Rydberg blockade on a 21-site patch of the square lattice, at detuning Δ = 1

21 atoms sit on a square grid of spacing 1 (dots are empty):
  .  .  1  2  3  .  .
  .  4  5  6  7  8  .
  .  9 10 11 12 13  .
 14 15 16 17 18 19 20
  .  .  . 21  .  .  .
A radius of 1.6 blockades 56 pairs. No such pair may be doubly excited. In units of half the Rabi frequency, H = −Σ σˣᵢ − Δk on the allowed configurations, where k counts excited atoms and Δ = 1. Bound the lowest energy E₀.

Bounds, including those on Hψ/ψ, ⟨k⟩ and the cliques' levels, are rounded outwards (lower ones down, upper ones up). Widths come from the printed bounds.

Keeping the blockade only inside the cliques {1,2,5,6}, {3,7,8}, {4,9,10}, {11,12,17,18}, {13,19,20}, {14,15}, {16,21} enlarges the space, which can only lower the energy. Each clique is then a superatom whose drive grows as √size, with lowest level −(1 + √(1 + 4×4))/2 > −2.562, −(1 + √(1 + 4×3))/2 > −2.303 and −(1 + √(1 + 4×2))/2 = −2, so E₀ ≥ −2×2.562 − 3×2.303 − 2×2 = −16.033.

Off-diagonal elements are ≤ 0, so E₀ ≥ min Hψ/ψ for any ψ > 0 (Barta). The N(k) configurations with k excitations leave at most F(k) atoms free to be excited. Take ψ = 0.77ᵏ. Then Hψ/ψ (last column) is lowest for an excited set that leaves the most free:
k | N | such a set | its free atoms | F | −k/0.77 − k − 0.77F ≥
0 | 1 | {} | {1…21} | 21 | −16.17
1 | 21 | {14} | {1…8,10,11,12,13,16…21} | 18 | −16.16
2 | 154 | {14,20} | {1…8,10,11,12,16,17,18,21} | 15 | −16.15
3 | 500 | {4,14,20} | {2,3,6,7,8,11,12,16,17,18,21} | 11 | −15.37
4 | 753 | {14,16,18,20} | {1…8} | 8 | −15.36
5 | 500 | {2,4,8,14,20} | {11,16,17,18,21} | 5 | −15.35
6 | 118 | {2,4,8,11,14,21} | {19,20} | 2 | −15.34
7 | 7 | {1,3,10,12,14,20,21} | {} | 0 | −16.1
So this ψ gives E₀ ≥ −16.17. From above, ψ = 0.75ᵏ weights the rows by N×0.5625ᵏ ≈ 1, 11.8, 48.7, 89.0, 75.4, 28.2, 3.74, 0.125. The unrounded weights give ⟨k⟩ ≥ 3.263, so E₀ ≤ −(1 + 2/0.75)⟨k⟩ ≤ −11.96.

Now let ψ be any function of k. Barta gives E₀ ≥ −15.44 if every ratio r(k) = ψ(k+1)/ψ(k) has F(k)r(k) ≤ 15.44 − k − k/r(k−1). Rounding each down:
  r(0) = 15.44/21 → 0.735
  r(1) = (15.44 − 1 − 1/0.735)/18 → 0.726
  r(2) = (15.44 − 2 − 2/0.726)/15 → 0.712
  r(3) = (15.44 − 3 − 3/0.712)/11 → 0.747
  r(4) = (15.44 − 4 − 4/0.747)/8 → 0.76
  r(5) = (15.44 − 5 − 5/0.76)/5 → 0.772
  r(6) = (15.44 − 6 − 6/0.772)/2 → 0.833
and finally 15.44 − 7 − 7/0.833 ≈ 0.037 ≥ 0. This is a tridiagonal eigenproblem with squared off-diagonals (k+1)F(k) = 21, 36, 45, 44, 40, 30, 14. Rayleigh's upper bound replaces F(k) by its mean (k+1)N(k+1)/N(k), giving 21, 2²×154/21 ≈ 29.3, 3²×500/154 ≈ 29.2, 4²×753/500 ≈ 24.1, 5²×500/753 ≈ 16.6, 6²×118/500 ≈ 8.50, 7²×7/118 ≈ 2.91.

Or each excited atom brings its own factor:
atoms | neighbours | factor | true occupation ≈
14, 20 | 14: {9,15} | 1.01 | 0.44
21 | 21: {16,17,18} | 1.07 | 0.44
1, 3 | 1: {2,4,5,6} | 0.81 | 0.11
4, 8 | 4: {1,5,9,10} | 0.97 | 0.46
15, 19 | 15: {9,10,14,16} | 0.77 | 0.18
2 | 2: {1,3,5,6,7} | 0.7 | 0.35
9, 13 | 9: {4,5,10,14,15,16} | 0.43 | 0.03
16, 18 | 16: {9,10,11,15,17,21} | 0.73 | 0.11
17 | 17: {10,11,12,16,18,21} | 0.32 | 0.04
5, 7 | 5: {1,2,4,6,9,10,11} | 0.44 | 0.02
6 | 6: {1,2,3,5,7,10,11,12} | 0.67 | 0.06
10, 12 | 10: {4,5,6,9,11,15,16,17} | 0.69 | 0.05
11 | 11: {5,6,7,10,12,16,17,18} | 0.82 | 0.29
Of the 2054 configurations, none is worse than the first of these three:
  {1,3,10,12,14,20,21} excited, none free: −7 − 2/0.81 − 2/0.69 − 2/1.01 − 1/1.07 ≥ −15.283
  none excited, all free: −2×0.81 − 0.7 − 2×0.97 − 2×0.44 − 0.67 − 2×0.43 − 2×0.69 − 0.82 − 2×1.01 − 2×0.77 − 2×0.73 − 0.32 − 1.07 ≥ −15.280
  {4,6,8,15,17,19} excited, none free: −6 − 2/0.97 − 1/0.67 − 2/0.77 − 1/0.32 ≥ −15.277
So E₀ ≥ −15.283, against −16.17 with one factor.

Barta's and Rayleigh's bounds, each optimized separately, with parameters counted after symmetry and widths relative to the 5.7096 that driving provably gains below −7:
  ψ(k), from the two tridiagonal eigenvalues (7 parameters): [−15.4346, −12.0430], 59%
  a factor per excited atom (13 parameters): [−15.2716, −12.5862], 47%
  × a function of k (19 parameters): [−14.1890, −12.6059], 28%
  × a factor per free atom (31 parameters, 0.3 s): [−13.1872, −12.6895], 8.7%
  × pair factors at distance 2 in the blockade graph (66 parameters, 1 s): [−13.0047, −12.6968], 5.4%
  eigenvector (all 2054 configurations): [−12.7097, −12.7096]

Elsewhere ψ(k) gives [−4.52, −4.06] at Δ = −4, [−11.71, −9.21] at Δ = 0, [−20.12, −16.24] at Δ = 2 and [−140.71, −140.14] at Δ = 20. For large Δ the ends approach −7Δ − 14/Δ and −7Δ − 2.91/Δ.